Which of P, Q, G, T1 and T2 are needed: two B–H σ bonds and two empty orbitals of [H₂B···H···CH₂CH₃]⁺ with H1 1.17 Å from B and 2.38 Å from C5

The reacting complex [H₂B···H···CH₂CH₃]⁺, with H1 1.17 Å from B and 2.38 Å from C5, in a straight line. Its heavy atoms lie in the xy plane. Bond lengths in Å: B–H4 1.16. We keep 4 electrons in 6 localized RHF/6-31G* orbitals, and freeze the other 20. Filled in the mean field: 1 = σ(H1–B), 2 = σ(B–H4). Empty: 3 = p(C5), 4 = pz(B), 5 = σ*(H1–B), 6 = σ*(B–H4).

H = Σ h_pq E_pq + ½ Σ (pq|rs)(E_pq E_rs − δ_qr E_ps), where E_pq = a_p†a_q + b_p†b_q, and a and b annihilate up and down electrons. Our bounds are for this finite model, defined by these rounded integrals, with h_pq = h_qp, (pq|rs) = (qp|rs) = (rs|pq) and all others zero. Repulsion integrals under 8 were replaced by their mean field. All energies are in millihartree.
h11 = −2023, h22 = −2005, h33 = −911, h44 = −1573, h55 = −1246, h66 = −1194, h12 = −96, h13 = 124, h15 = 54, h16 = −49, h23 = −18, h25 = 55, h26 = −65, h35 = −68, h36 = 10, h56 = 74
(11|11) = 624, (11|22) = 324, (11|33) = 240, (11|44) = 393, (11|55) = 575, (11|66) = 344, (22|22) = 644, (22|33) = 143, (22|44) = 411, (22|55) = 371, (22|66) = 594, (33|33) = 604, (33|44) = 160, (33|55) = 216, (33|66) = 147, (44|44) = 481, (44|55) = 422, (44|66) = 414, (55|55) = 578, (55|66) = 386, (66|66) = 595
(12|12) = 8, (13|13) = 19, (14|14) = 29, (15|15) = 132, (16|16) = 16, (24|24) = 34, (25|25) = 21, (26|26) = 139, (45|45) = 30, (46|46) = 28, (56|56) = 22
(11|12) = 9, (11|13) = −65, (11|15) = 64, (11|25) = −32, (11|26) = 64, (11|35) = −15, (11|56) = −13, (22|12) = 11, (22|13) = −30, (22|15) = −65, (22|16) = 29, (22|23) = 18, (22|26) = −53, (22|35) = 11, (22|56) = −14, (33|13) = 50, (33|15) = 40, (33|23) = −16, (33|25) = −10, (33|26) = 13, (33|35) = −16, (44|12) = 12, (44|13) = −37, (44|15) = −69, (44|23) = 8, (44|26) = 71, (44|35) = 10, (55|13) = −60, (55|15) = 43, (55|25) = −22, (55|26) = 71, (55|35) = −11, (66|13) = −32, (66|15) = −66, (66|16) = 21, (66|23) = 16, (66|26) = −62, (66|35) = 11, (66|56) = −8
(12|15) = −9, (12|16) = 10, (12|25) = −11, (12|26) = 8, (12|56) = −10, (13|26) = −8, (14|24) = 15, (14|45) = −26, (14|46) = 13, (15|26) = −18, (15|35) = −22, (16|25) = −10, (16|56) = −15, (24|45) = −15, (24|46) = 28, (25|26) = −8, (25|56) = 17, (45|46) = −14

We want the energy E of the lowest singlet to within 0.5. In which order should the standard conditions be added, and which make others redundant? The variational 2-RDM (two-electron reduced density matrix) lower bound, or bootstrap, is a semidefinite program. Its unknowns are the one- and two-body moments (expectation values), and it minimizes ⟨H⟩ under conditions that the true state meets. The moments that it finds, the minimizer, need not be those of any state. They can be taken real, and averaged over spin rotations and the changes of orbitals' signs that leave H unchanged. They obey the sum rules ⟨N⟩ = 4, ⟨E_pq N⟩ = 4⟨E_pq⟩ and ⟨S²⟩ = 0, with ⟨b_p†a_q S₊⟩ = 0 since S₊ = Σ a_p†b_p annihilates a singlet. The usual conditions are ⟨O†O⟩ ≥ 0 for every O that removes two electrons (the P condition), adds two (Q) or moves one (G), and each splits into a singlet and a triplet block by the spin of O. We start with Q alone. We leave aside doublet T2, which is by far the largest block. At each step we try several further conditions, and keep the cheapest that meets the target, or else the cheapest that gains at least half as much as the best.

For orbital 1, say, α1 = a1†a1, β1 = b1†b1, α1′ = 1 − α1, n1 = E11, m1 = 2 − n1, S1 is its spin, and z1, s1 and d1 project on zero, single and double occupation. A configuration lists the number of electrons in each orbital. The upper bound comes from a truncated configuration-interaction (CI) trial state, here CISD (up to two electrons moved from 220000), at −5533.354. Its main configurations, with their weights rounded down, are 220000 98.4%, 200002 0.68%, 020020 0.59%, 200200 0.08%, 020200 0.04%, 110200 0.04%. We build several such states with the help of full CI, which is affordable here, and pick one with a small error. Full CI also guides the search, by showing how much is left to gain. Numbers are computed in floating point unless they are called proved. Proved bounds are rounded outwards. Unproved energies and gains can be off by 1 in their last digit, as we round them so that they add up. Working uses the printed numbers, an expectation value given without working uses the unrounded moments, and a 0 may be a small number rounded.

Step 1. Q alone gives −9281.559, which leaves a gap of 3748.205. We show a few of the moments, rounded, in units of 10⁻³. We mostly pick ones that differ a lot from the trial state's, or that a test below depends on.
moment | meaning | trial state | minimizer
d6 | σ*(B–H4) doubly occupied | 7 | −2844
n4 | electrons in pz(B) | 4 | 1999
n6 | electrons in σ*(B–H4) | 14 | −1844
n5n6 | electrons in σ*(H1–B) times electrons in σ*(B–H4) | 0 | 8651
S5·S6 | spin correlation of σ*(H1–B) and σ*(B–H4) | 0 | −1897
E51 | an electron from σ(H1–B) to σ*(H1–B) | −3 | −840
E53 | an electron from p(C5) to σ*(H1–B) | 1 | 1620
Against the trial state, the minimizer changes the terms of H that move no electrons by −2555.12. Among the others, it saves most on moving an electron from σ(H1–B) to σ*(H1–B) (−546.46), then an electron from p(C5) to σ*(H1–B) (−447.06), then an electron from σ(B–H4) to σ*(B–H4) (−344.18).

To find the numbered tests, we scan thousands of simple inequalities at the minimizer, and pick a few that it breaks, favouring short ones with a large estimated gain.

(1) X = m2 − n6 − 1, or 1 less the electrons in σ(B–H4) and σ*(B–H4), takes integer values, so X² ≥ X.
⟨X⟩ = ⟨m2 − n6 − 1⟩ = 155 − (−1844) − 1000 = 999
⟨X²⟩ = ⟨1 − m2 + 3 n6 + 2 z2 + 2 d6 − 2 m2n6⟩ = 1000 − 155 + 3(−1844) + 2(0) + 2(−2844) − 2(310) = −10995
⟨½X(X − 1)⟩ = ½(−10995) − ½(999) = −5997, which is impossible. The trial state gives 999.

(2) This tests a diagonal element of P on σ*(B–H4), with u = a6b6.
⟨u†u⟩ = ⟨α6β6⟩ = ⟨d6⟩ = −2844, which is impossible. The trial state gives 6.9.

Erdahl's T1 condition is ⟨O†O + OO†⟩ ≥ 0 for any sum O of products of three annihilators. The three-body terms cancel. T2 is like T1, but for products of a creator followed by two annihilators. Doublet or quartet limits O to that spin.
A condition's cost is its number of Lagrange multipliers: one for an equation or inequality, and r(r + 1)/2 for each spin block with r rows, which makes 2034 for P, Q and G. Its least eigenvalue is that of its matrix at the current minimizer, in the moments' units, with a row for each distinct product of operators. Its gain is the rise in the bound when we add it and solve again.
condition | cost | least eigenvalue | gain
singlet P | 231 | −2943 | 3299.731
triplet P | 120 | −1000 | 2313.746
singlet G | 666 | −11828 | 3717.635
triplet G | 666 | −5914 | 3244.864
doublet T1 | 2485 | −2971 | 3208.916
quartet T1 | 210 | −1000 | 2196.281
quartet T2 | 4095 | −5914 | 3728.746
We keep triplet P, and the gap falls to 1434.459.

Step 2.
moment | meaning | trial state | minimizer
d3 | p(C5) doubly occupied | 0 | −970
d6 | σ*(B–H4) doubly occupied | 7 | −950
S3·S4 | spin correlation of p(C5) and pz(B) | 0 | −2002
S5·S6 | spin correlation of σ*(H1–B) and σ*(B–H4) | 0 | −2208
E51 | an electron from σ(H1–B) to σ*(H1–B) | −3 | −287

(3) This tests a diagonal element of P on p(C5), with u = a3b3.
⟨u†u⟩ = ⟨α3β3⟩ = ⟨d3⟩ = −970, which is impossible. The trial state gives 0.2.

(4) This tests a diagonal element of T1 on σ(B–H4) and σ*(B–H4), with u = a2a6b6, writing (u,v) for ⟨u†v + vu†⟩.
(u,u) = ⟨α2α6β6 + α2′α6′β6′⟩ = ⟨½ m2 + d6 − ½ m2n6⟩ = ½(250) + (−950) − ½(144) = −897, which is impossible. The trial state gives 1.3.

condition | cost | least eigenvalue | gain
singlet P | 231 | −1000 | 1419.752
singlet G | 666 | −2758 | 1421.319
triplet G | 666 | −1938 | 1208.766
doublet T1 | 2485 | −997 | 1295.332
quartet T1 | 210 | 0 | 0.000
quartet T2 | 4095 | −1938 | 1421.970
The last addition has cut the gain of quartet T1 from 2196.281 to 0.000. We keep singlet P, and the gap falls to 14.707.

Step 3.
moment | meaning | trial state | minimizer
d6 | σ*(B–H4) doubly occupied | 7 | 14
m1m2 | holes in σ(H1–B) times holes in σ(B–H4) | 1 | 40
m1n6 | holes in σ(H1–B) times electrons in σ*(B–H4) | 1 | 39
S5·S6 | spin correlation of σ*(H1–B) and σ*(B–H4) | 0 | 5
E51² | a pair from σ(H1–B) to σ*(H1–B) | −154 | −226
With K = n3 + n4 + n5 + n6 electrons excited, ⟨K(K − 1)⟩/⟨K⟩ would be 1 for double excitations alone. It is 1.00 in the trial state and 2.78 in the minimizer, whose excitations come in larger bunches.

(5) X = α5 + β6 − α6 takes integer values, so X(X − 1) ≥ 0.
⟨½X(X − 1)⟩ = ⟨α6 − α5α6 + α5β6 − α6β6⟩ = 10 − 8 + 5 − 14 = −7, which is impossible. The trial state gives 0.4.

(6) This tests the amplitude for moving a pair from σ(B–H4) to σ*(B–H4) with the T1 operators u = b2a5a6, v = a1a6b6 and w = a1a2b2.
(u,u) = ⟨β2α5α6 + β2′α5′α6′⟩ = ⟨½ m2 − ¼ m2n5 − ¼ m2n6 + ¼ n5n6 − ⅓ S2·S5 − ⅓ S2·S6 + ⅓ S5·S6⟩ = ½(26) − ¼(38) − ¼(39) + ¼(26) − ⅓(0) − ⅓(0) + ⅓(5) ≈ 1.9
(v,v) = ⟨α1α6β6 + α1′α6′β6′⟩ = ⟨½ m1 + d6 − ½ m1n6⟩ = ½(25) + 14 − ½(39) = 7
(w,w) = ⟨α1α2β2 + α1′α2′β2′⟩ = ⟨1 − ½ m1 − m2 + z2 + ½ m1m2⟩ = 1000 − ½(25) − 26 + 16 + ½(40) = 997.5
(u,v) = ⟨a1†b6†b2a5⟩ = ⟨⅙ E12E65 + ⅓ E62E15⟩ = ⅙(0) + ⅓(0) = 0
(u,w) = ⟨a5†a6†a2a1⟩ = ⟨⅙ E51E62 − ⅙ E61E52⟩ = ⅙(302) − ⅙(−235) = 89.5
(v,w) = ⟨a6†b6†b2a2⟩ = ⟨½ E62²⟩ = ½(−231) = −115.5
For O = 7u − 6v − w, (O,O) = 49(1.9) + 36(7) + 997.5 − 84(0) − 14(89.5) + 12(−115.5) ≈ −1296, which is impossible. The trial state gives 555.

condition | cost | least eigenvalue | gain
singlet G | 666 | −64 | 10.961
triplet G | 666 | −11 | 5.256
doublet T1 | 2485 | −27 | 10.735
quartet T1 | 210 | 0 | 0.000
quartet T2 | 4095 | −28 | 13.953
We keep singlet G, and the gap falls to 3.746.

Step 4. The unit is now 10⁻⁴.
moment | meaning | trial state | minimizer
d4 | pz(B) doubly occupied | 18 | 42
d6 | σ*(B–H4) doubly occupied | 69 | 83
m1m2 | holes in σ(H1–B) times holes in σ(B–H4) | 10 | 225
m2n5 | holes in σ(B–H4) times electrons in σ*(H1–B) | 8 | 215
E51² | a pair from σ(H1–B) to σ*(H1–B) | −1537 | −1767
Against the trial state, the minimizer changes the terms of H that move no electrons by +5.14. Among the others, it saves most on moving a pair from σ(H1–B) to σ*(H1–B) (−3.03), then a pair from σ(B–H4) to σ*(B–H4) (−2.01), then two electrons from σ(H1–B) and σ(B–H4) to σ*(H1–B) and σ*(B–H4) (−1.38).
⟨K(K − 1)⟩/⟨K⟩ is 2.27, against 1.00 in the trial state.

(7) Let T = S2 + S4 + S6, the spin of σ(B–H4), pz(B) and σ*(B–H4), and X = s2 − s4 − s6. If just 2 is singly occupied, X = 1 and a spin is left over, so T² ≥ ¾. Otherwise X ≤ 0. So T² ≥ ¾X.
⟨T² − ¾X⟩ = ⟨(3/2) s4 + (3/2) s6 + 2 S2·S4 + 2 S2·S6 + 2 S4·S6⟩ = (3/2)(−25) + (3/2)(−15) + 2(3) + 2(−13) + 2(3) = −74, which is impossible. The trial state gives 4.2.

(8) This tests the amplitude for moving a pair from σ(H1–B) to σ*(H1–B) with the G operators u = b1†a5, v = b2†a6 and w = b5†a1.
⟨u†u⟩ = ⟨β1′α5⟩ = ⟨¼ m1n5 + ⅓ S1·S5⟩ = ¼(274) + ⅓(−12) = 64.5
⟨v†v⟩ = ⟨β2′α6⟩ = ⟨¼ m2n6 + ⅓ S2·S6⟩ = ¼(284) + ⅓(−13) ≈ 67
⟨w†w⟩ = ⟨α1β5′⟩ = ⟨1 − ½ m1 − ½ n5 + ¼ m1n5 + ⅓ S1·S5⟩ = 10000 − ½(174) − ½(146) + ¼(274) + ⅓(−12) = 9904.5
⟨u†v⟩ = ⟨−a6†b1†b2a5⟩ = ⟨−⅓ E12E65 − ⅙ E62E15⟩ = −⅓(23) − ⅙(−27) ≈ −3.2
⟨u†w⟩ = ⟨−a5†b5†b1a1⟩ = ⟨−½ E51²⟩ = −½(−1767) = 883.5
⟨v†w⟩ = ⟨−a6†b5†b2a1⟩ = ⟨−⅙ E51E62 − ⅓ E61E52⟩ = −⅙(157) − ⅓(916) = −331.5
For O = 12u − 4v − w, ⟨O†O⟩ = 144(64.5) + 16(67) + 9904.5 − 96(−3.2) − 24(883.5) + 8(−331.5) ≈ −3284, which is impossible. The trial state gives 1881.

condition | cost | least eigenvalue | gain
triplet G | 666 | −82 | 2.168
doublet T1 | 2485 | −66 | 2.618
quartet T1 | 210 | 0.08 | 0.000
quartet T2 | 4095 | −82 | 3.330
We keep quartet T2, and the gap falls to 0.416.

That meets the target. Have later blocks made earlier ones redundant? We try without each, as long as one of P, Q and G stays whole to keep the moments bounded.
without | cost saved | gap
singlet Q | 231 | 1.039
triplet Q | 120 | 0.416
triplet P | 120 | 0.483
singlet P | 231 | 1.586
singlet G | 666 | 0.754
quartet T2 | 4095 | 3.746
We drop triplet Q, the most costly that the target can spare.

without | cost saved | gap
singlet Q | 231 | 1.039
singlet G | 666 | 0.754
quartet T2 | 4095 | 3.746
The target needs each of these.

T2′ extends T2 by letting each of its two squares add its own single annihilators, on any of the same orbitals, to O.
We are left with singlet Q, triplet P, singlet P, singlet G and quartet T2, which cost 5343 and leave 0.416. For comparison, P, Q and G leave 1.578, and all nine blocks leave 0.323. Adding all of T2′ to those, at a cost of 30201, would leave 0.263.

For the conditions that we kept, the Lagrange multipliers write H as a constant plus terms with nonnegative expectation values (a sum-of-squares certificate, too long to print). Rounding them and the trial state, checking in exact arithmetic and rounding the result outwards proves −5533.770 ≤ E ≤ −5533.353.
Evaluating the certificate in the trial state shows where the remaining gap is, rounded so as to add up: 0.074 in singlet Q, 0.004 in triplet P, 0.124 in singlet P, 0.054 in singlet G and 0.160 in quartet T2. Full CI gives −5533.613, so 0.259 of the gap is the trial state's own error.